Proving the ground-state spin of a dimer of σ-, π- and δ-bonded ions with two electrons as the hopping varies

The cluster has eight orbitals and two electrons, with model parameters in eV:
- ion A: orbitals σ, π, π′ and δ at ε = 0; U = 2, J = 0.3
- ion B: orbitals σ, π, π′ and δ at ε = −2; U = 2, J = 0.3
Each atom has Σ εᵢnᵢ + U Σ nᵢ↑nᵢ↓, plus Kanamori's (U − 5J/2)nᵢnⱼ − 2J Sᵢ·Sⱼ + J(c†ᵢ↑c†ᵢ↓cⱼ↓cⱼ↑ + h.c.) for each pair of its orbitals. The hopping −t Σσ (c†ᵢσ cⱼσ + h.c.) has t = 0.8 for A(σ)–B(σ); t = 0.4 for A(π)–B(π) and A(π′)–B(π′); t = 0.1 for A(δ)–B(δ).

Let H(λ) be this Hamiltonian with every hopping multiplied by λ. E(S) is the finite model's lowest energy with two electrons and total spin S. Which spin is lowest at each point of 1 ≤ λ ≤ 2?

Lower bounds are rounded down, intervals where the spin is proved are rounded inwards, and those that contain a crossing outwards. Percentages come from the printed intervals.

Values on a grid prove nothing in between, but each E is a minimum of functions linear in λ, and so is concave. It therefore lies above the chord through any two lower bounds, between their points, and below the straight line ⟨H(λ)⟩ of any one trial state, whose slope is that state's hopping energy per unit λ. The lower bounds below come from verified Cholesky factorizations (the numbers of multiplets are 36 for S = 0 and 28 for S = 1; 0.07 s in all), and the lines from the lowest state at each point, rounded upwards.

λ | E(0) ≥ | line above E(0) | E(1) ≥ | line above E(1)
1 | −3.3317 | −2.0271 − 1.3044λ | −3.4848 | −2.6004 − 0.8842λ
1.368 | −3.8252 | −1.9467 − 1.3731λ | −3.8252 | −2.5125 − 0.9595λ
1.4 | −3.8692 | −1.94 − 1.3779λ | −3.8560 | −2.5056 − 0.9645λ
2 | −4.7184 | −1.8253 − 1.4464λ | −4.4574 | −2.3904 − 1.0334λ

The lines above E(0) from λ = 1.4 and 2 meet at λ ≈ 1.67445, at a height of −4.2472. The rival chord, under E(1), is at −4.1311 there and clears both ends too, so S = 0 on that whole interval. Between λ = 1 and 1.368, the chord under E(0) minus the line −2.6004 − 0.8842λ above E(1) goes from 0.1529 to −0.0152144, which gives S = 1 from 1 up to 1.334. Between λ = 2 and 1.4, the chord under E(1) minus the line −1.8253 − 1.4464λ above E(0) goes from 0.2607 to −0.00574, which gives S = 0 from 2 down to 1.413. The points were chosen one at a time, each near the middle of a long stretch that was still open. Using every interval's chords and the lines from its two ends, they decide this much:

point added | proved | share of the range left open
1 and 2 | S = 1 on (1, 1.3); S = 0 on (1.45, 2) | 15%
1.4 | S = 1 on (1, 1.364); S = 0 on (1.371, 2) | 0.70%
1.368 | S = 1 on (1, 1.3677); S = 0 on (1.3683, 2) | 0.060%

The triplet and the singlet cross somewhere in 1.3677 ≤ λ ≤ 1.3683. At λ = 1.368 their lines' slopes are −0.9595 and −1.3731, so raising λ favours the singlet.